Band minimum with Raman-type spin–orbit coupling, in a rectangular lattice with plane group p2mg

A spin-½ particle in the infinite plane has H = p² + 0.6 p₁σy + 0.05 σz + V, where p₁ and p₂ are the components of −i∇ along ∇x and across it (on the side of ∇y), and

V = −0.4 C₁ + 0.2 C₂
C₁ = cos y
C₂ = sin x sin y

The coordinates are the phases bᵢ·r of the cell's reciprocal basis, so ∇² = ∂x² + 0.75∂y², with energies in units of ħ²b₁²/2m. Reciprocal vectors G = (h, j) have integer entries, and |G|² = h² + 0.75j². Bound its least energy E₁ over all Bloch vectors.

Bounds are rounded outwards (lower ones down, upper ones up), and squared distances are rounded up. Percentages come from the printed numbers.

Term by term V ≥ −(0.4×1 + 0.2×1) = −0.6, and subdividing the cell proves V ≥ v = −0.448. First bound E₀, the least energy of p² + V, whose eigenfunction is positive and so fully symmetric.

function | t = p² | mean square
f₁ = 1 | 0 | 1
f₂ = cos y | 0.75 | 1/2
f₃ = sin x sin y | 1.75 | 1/4
f₄ = cos 2y | 3 | 1/2
f₅ = sin x sin 2y | 4 | 1/4

C₁f₁ = f₂
C₂f₁ = f₃
Vf₁ = −0.4 f₂ + 0.2 f₃
C₁f₂ = (1/2) f₁ + (1/2) f₄
C₂f₂ = (1/2) f₅
Vf₂ = −0.2 f₁ − 0.2 f₄ + 0.1 f₅

Orthogonal to f₁ and f₂, p² + V ≥ t + v ≥ 1.75 − 0.448 = 1.302. So E = −0.103 is a lower bound if the Schur complement of p² + V − E on f₁ and f₂ is nonnegative. Each other function lowers that by at most the product of its couplings over t + v − E, which leaves [[a, b], [b, c]], with
a = 0.103 − 0.01/1.405 ≥ 0.0958
c = 0.4265 − 0.02/2.655 − 0.0025/3.655 ≥ 0.4182
b = −0.2
As a > 0 and ac ≥ b², E₀ ≥ −0.103. From above, f₁ + u f₂ has energy (−0.4 u + 0.375 u²)/(1 + 0.5 u²), and u = 0.47 gives E₀ ≤ −0.094. More functions give −0.10100 ≤ E₀ ≤ −0.10099.

Without V the least energy is min [p² − √(0.36 p² + 0.0025)] = −349/3600, so E₁ ≥ −0.5450. Multiplying the minimizing spinor plane wave by that eigenfunction gives E₁ ≤ E₀ − 349/3600 ≤ −0.1979. Completing squares, H = (p₁ + 0.3σy)² + p₂² − 0.09 + 0.05σz + V. A gauge field, even a matrix one, can't bring the kinetic energy below that of the spinor's modulus, so this diamagnetic inequality gives E₁ ≥ E₀ − 0.09 − 0.05 ≥ −0.2410. Or give a share s of p² to the spin terms and the rest to V, and add the two parts' least energies. These rows include the best of s = 0.1, 0.2, …, 0.9:

s | spin part ≥ | lattice part ≥ | E₁ ≥
0.4 | −0.2278 | −0.1476 | −0.3754
0.6 | −0.1542 | −0.1872 | −0.3414
0.8 | −0.1181 | −0.2490 | −0.3671

V's symmetries, with the spin turned to match and time reversed for each reflection, leave 1/4 of the zone, a quadrilateral with corners Γ = (0, 0), Y = (0, 1/2), X = (1/2, 0) and S = (1/2, 1/2). Keep 82 spinor waves, and use H ≥ p² − 0.6 |p| − 0.498 on the rest, with |p| ≥ |G| − max |k|, in a Schur complement at energy 0.5, to get a lower matrix. Cut the domain into cells, and let μ be the lower matrix's least eigenvalue at k, which is at most the lowest band there. For any point c, μ − |k − c|² is concave in k, so its least value at the corners bounds the whole cell. With rounded entries, eight triangles give E₁ ≥ −0.2000:

corners | μ there | c | squared distance to c | least difference
Γ, Y, (1/4, 1/4) | −0.1516, −0.0917, −0.1706 | (0.13, 0.17) | 0.0386, 0.0986, 0.0192 | −0.1903
Γ, (1/4, 0), (1/8, 1/8) | −0.1516, −0.1967, −0.1688 | (0.22, 0) | 0.0484, 0.0009, 0.0208 | −0.2000
(1/8, 1/8), (1/4, 0), (1/4, 1/4) | −0.1688, −0.1967, −0.1706 | (0.25, 0.06) | 0.0188, 0.0027, 0.0271 | −0.1994
(1/4, 0), (3/8, 1/8), (1/4, 1/8) | −0.1967, −0.1839, −0.1896 | (0.28, 0.03) | 0.0016, 0.0158, 0.0077 | −0.1997
(1/4, 0), X, (3/8, 1/8) | −0.1967, −0.1555, −0.1839 | (0.29, 0.02) | 0.0019, 0.0444, 0.0155 | −0.1999
(1/4, 1/8), (3/8, 1/8), (1/4, 1/4) | −0.1896, −0.1839, −0.1706 | (0.29, 0.12) | 0.0017, 0.0073, 0.0143 | −0.1913
(1/4, 1/4), Y, S | −0.1706, −0.0917, −0.0955 | (0.25, 0.34) | 0.0061, 0.0817, 0.0817 | −0.1772
(1/4, 1/4), X, S | −0.1706, −0.1555, −0.0955 | (0.38, 0.17) | 0.0217, 0.0361, 0.0961 | −0.1923

Ritz's value at about (0.288, 0.001), found by the bisection below, gives E₁ ≤ −0.197988. The slack is the distance to the best upper bound, as a share of E₀ − E₁ ≈ 0.0970. Now bisect the worst cell repeatedly, each half keeping its parent's bound if that is better. Here the corner values and distances aren't rounded.

method | E₁ ≥ | slack | time
diamagnetic | −0.2410 | 44% | –
sharing, s = 0.6 | −0.3414 | 148% | –
two triangles | −0.2377 | 41% | 12 ms
eight triangles | −0.19898 | 1.0% | 68 ms
30 triangles | −0.197989 | 0.0010% | 0.3 s

So −0.197989 ≤ E₁ ≤ −0.197988. At Γ the band is at least −0.1516, so the minimum isn't there. The spin terms gain between 1.00 and 1.01 times what they do without V. At other couplings:

spin–orbit terms times | E₀ − E₁ | without V | a near-best k
0.5 | [0.0501, 0.0502] | 0.0500 | (0, 0)
1 | [0.0969, 0.0970] | 0.0969 | (0.29, 0.001)
1.5 | [0.2056, 0.2057] | 0.2056 | (0.45, 0)